Classical Heisenberg spins on the three-layer fcc(100) film, with J₁, J₁′, J₁″, J₂′ and J₂″

The infinite three-layer fcc(100) film consists of the integer points (x, y, z) with x + y + z even and z = 0, 2 (type A) or 1 (type B), with metric R² = x² + y² + z². Each site has a classical unit vector S in three dimensions, and H = Σ J Sᵢ·Sⱼ, counting each pair once, with couplings labelled by symmetry class.

class | R² | example | pairs per site
1 | 2 | (0,0,0) to (1,0,1), A–B | 8/3
1′ | 2 | (0,0,0) to (1,1,0), A–A | 4/3
1″ | 2 | (1,0,1) to (0,1,1), B–B | 2/3
2′ | 4 | (−1,0,1) to (1,0,1), B–B | 2/3
2″ | 4 | (0,0,0) to (0,0,2), A–A, Δz = ±2 | 1/3

Bound the ground-state energy per site, E₀, for (J₁, J₁′, J₁″, J₂′, J₂″) = (10, −8, −4, 5, −6), (−10, −1, −1, 11, −8), (−5, 4, 4, 3, 1) and (10, 7, 7, −6, 3).

Decimal bounds are rounded outwards (lower ones down, upper ones up). Gaps come from the printed bounds.

The Luttinger–Tisza method relaxes |S| = 1 on every site to ⟨|S|²⟩ = 1 on average. The energy is then a quadratic form in Fourier modes, so E₀ ≥ min λ(k), where λ is the lowest eigenvalue of Λ = ½ Σ J e^(ik·r), summed over the separations r from one sublattice to another. Here k·r = ux + vy, and the sublattices are those of (0,0,0), (0,0,2) and (1,0,1). The nonzero upper entries are
Λ₁₁ = Λ₂₂ = 2J₁′ cos u cos v
Λ₁₂ = (1/2)J₂″
Λ₁₃ = Λ₂₃ = J₁(cos u + cos v)
Λ₃₃ = 2J₁″ cos u cos v + J₂′(cos 2u + cos 2v)

Symmetric points of the zone, with some exact eigenvalues, are:
k₁ = (0°, 0°): (4J₁′ − J₂″)/2, and two more
k₂ = (180°, 0°): (−4J₁′ − J₂″)/2, (J₂″ − 4J₁′)/2, 2J₂′ − 2J₁″
k₃ = (90°, 90°): −2J₂′, −J₂″/2, J₂″/2

For (10, −8, −4, 5, −6), in terms of each class's mean C = ⟨Sᵢ·Sⱼ⟩, the energy per site is E = (80/3)C₁ − (32/3)C₁′ − (8/3)C₁″ + (10/3)C₂′ − 2C₂″ ≥ −136/3. A squared sum of the spins a, b, c, … of a cluster is never negative, and averaging it over the cluster's symmetry images constrains these means. Brackets give the classes of its pairs. Elaborate squares can do better than simple ones, but are listed only where they match the best bound from λ.
On the right triangle a (0,0,0), b (−1,0,1), c (1,0,1) [ab, ac in class 1; bc in 2′], ⟨|2a + b + c|²⟩ = 6 + 8C₁ + 2C₂′, so L₁ = 3 + 4C₁ + C₂′ ≥ 0. So E + 116/3 = (10/3)L₁ + (40/3)(1 + C₁) + (32/3)(1 − C₁′) + (8/3)(1 − C₁″) + 2(1 − C₂″) ≥ 0.
In floating point, λ = −38.6703, 13, −10 at the symmetric points. The least found is −38.6703, at k₁. That is weaker than the bound so far.
Lyons and Kaplan fix ⟨|S|²⟩ on each type of site, so a shift of Λ’s diagonal that sums to zero costs unit spins nothing. Adding 1/3 on A and −2/3 on B lifts the least λ to −116/3, at k₁.
Collinear spins at azimuth k·r + φ on the site at r (one φ for each sublattice), with k = (0°, 0°), φ = (0°, 0°, 180°), all at polar angle 90° (as whenever none is given), have C = (−1, 1, 1, 1, 1) and E = −116/3. So E₀ = −116/3. Relative to the size of the upper bound, the gaps were 17% (bonds) and 0 (squares).

For (−10, −1, −1, 11, −8), E = −(80/3)C₁ − (4/3)C₁′ − (2/3)C₁″ + (22/3)C₂′ − (8/3)C₂″ ≥ −116/3.
On the sites of L₁, ⟨|2a − b − c|²⟩ = 6 − 8C₁ + 2C₂′, so L₂ = 3 − 4C₁ + C₂′ ≥ 0.
On the square a (0,−1,1), b (−1,0,1), c (1,0,1), d (0,1,1) [ab, ac, bd, cd in 1″; ad, bc in 2′], ⟨|a − b − c + d|²⟩ = 4 − 8C₁″ + 4C₂′, so L₃ = 1 − 2C₁″ + C₂′ ≥ 0.
On the sites of L₁, L₄ = ⟨|b + c − a|²⟩ = 3 − 4C₁ + 2C₂′ ≥ 0. So E + 73/3 = (19/3)L₂ + (1/3)L₃ + (1/3)L₄ + (4/3)(1 − C₁′) + (8/3)(1 − C₂″) ≥ 0.
Here λ = −24.1288, −2, −22 at the symmetric points. The least found is −24.1288, at k₁. A grid of N steps along each reciprocal period misses at most B(2π/N)²/8, where B sums bounds on Λ's second derivatives in those phases. With B = 66, the grids N = 8, 64, 8192 (refined only where needed, in interval arithmetic) each have the least λ = −24.12876, and so prove E₀ ≥ −29.3, −24.209, −24.1288. The eigenvector at (0°, 0°) would need |S|² = (1.063, 1.063, 0.874) on the sublattices.
Adding 1 on A and −2 on B lifts the least λ to −24.0328, at k₁. With B = 66, the grid N = 8192 has the least λ = −24.03277, and so proves E₀ ≥ −24.0328.
Collinear spins with k = (0°, 0°), φ = (0°, 0°, 0°) have C = (1, 1, 1, 1, 1) and E = −24. Coplanar spins with k = (90°, −90°), φ = (0°, 180°, 0°) and polar angles (180°, 180°, 162.2°) have C = (0.95213, 1, 0.90655, 0.81310, 1) and E ≤ −24.0317. So −24.0328 ≤ E₀ ≤ −24.0317. The gaps were 61% (bonds), 1.3% (squares), 0.40% (Luttinger–Tisza) and 0.0046% (Lyons–Kaplan).

For (−5, 4, 4, 3, 1), E = −(40/3)C₁ + (16/3)C₁′ + (8/3)C₁″ + 2C₂′ + (1/3)C₂″ ≥ −71/3.
On (0,0,0), (1,1,0), (1,0,1) [ac, bc in 1; ab in 1′], L₅ = ⟨|a + b − c|²⟩ = 3 − 4C₁ + 2C₁′ ≥ 0.
On a (0,0,0), b (0,−1,1), c (−1,0,1), d (1,0,1), e (0,1,1) [ab, ac, ad, ae in 1; bc, bd, ce, de in 1″; be, cd in 2′], L₆ = ⟨|b + c + d + e − a|²⟩ = 5 − 8C₁ + 8C₁″ + 4C₂′ ≥ 0.
On the regular octahedron a (0,0,0), b (0,−1,1), c (−1,0,1), d (1,0,1), e (0,1,1), f (0,0,2) [ab, ac, ad, ae, bf, cf, df, ef in 1; bc, bd, ce, de in 1″; be, cd in 2′; af in 2″], ⟨|b + c + d + e − a − f|²⟩ = 6 − 16C₁ + 8C₁″ + 4C₂′ + 2C₂″, so L₇ = 3 − 8C₁ + 4C₁″ + 2C₂′ + C₂″ ≥ 0. So E + 121/12 = (1/3)L₃ + (13/6)L₅ + (1/4)L₆ + (1/3)L₇ + (1 + C₁′) ≥ 0.
Here λ = −3.1570, −17/2, −6 at the symmetric points. The least found is −17/2, at k₂. With B = 30, the grids N = 8, 64, 8192 each have the least λ = −17/2, and so prove E₀ ≥ −10.9, −8.537, −8.5001. The eigenvector at (180°, 0°) would need |S|² = (3/2, 3/2, 0) on the sublattices.
Adding 81/100 on A and −81/50 on B lifts the least λ to −7.6900, at k₂. With B = 30, the grid N = 8192 has the least λ = −7.6900, and so proves E₀ ≥ −7.6901. The eigenvector at (180°, 0°) would need |S|² = (3/2, 3/2, 0) on the sublattices.
Coplanar spins with k = (−109.5°, 0°), φ = (0°, 0°, 0°) have C = (0.333097, −0.333807, −0.333807, 0.111427, 1) and E ≤ −6.5555. Noncoplanar spins, optimized in the 30-site cell with periods (2,2,0), (−4,6,0) (directions not listed), have C = (0.097795, −0.890282, 0.095492, −0.809017, −0.799692) and E ≤ −7.6820. So −7.6901 ≤ E₀ ≤ −7.6820. The gaps were 208% (bonds), 31% (squares), 11% (Luttinger–Tisza) and 0.11% (Lyons–Kaplan).

For (10, 7, 7, −6, 3), E = (80/3)C₁ + (28/3)C₁′ + (14/3)C₁″ − 4C₂′ + C₂″ ≥ −137/3.
On the sites of L₅, L₈ = ⟨|a + b + c|²⟩ = 3 + 4C₁ + 2C₁′ ≥ 0.
On the regular tetrahedron a (0,0,0), b (1,1,0), c (1,0,1), d (0,1,1) [ac, ad, bc, bd in 1; ab in 1′; cd in 1″], ⟨|a + b + c + d|²⟩ = 4 + 8C₁ + 2C₁′ + 2C₁″, so L₉ = 2 + 4C₁ + C₁′ + C₁″ ≥ 0. So E + 21 = 2L₈ + (14/3)L₉ + (2/3)(1 + C₁′) + 4(1 − C₂′) + (1 + C₂″) ≥ 0.
Here λ = −20.3286, −26, −3/2 at the symmetric points. The least found is −26, at k₂. That is weaker than the bound so far. The eigenvector at (180°, 0°) would need |S|² = (0, 0, 3) on the sublattices.
Adding −7/2 on A and 7 on B lifts the least λ to −19, at k₂. With B = 58, the grid N = 8192 has the least λ = −19, and so proves E₀ ≥ −19.0001.
Collinear spins with k = (180°, 0°), φ = (0°, 180°, 180°) have C = (0, −1, −1, 1, −1) and E = −19. So −19.0001 ≤ E₀ ≤ −19. The gaps were 140% (bonds), 11% (squares) and 0.00053% (Lyons–Kaplan, all from the grid and rounding).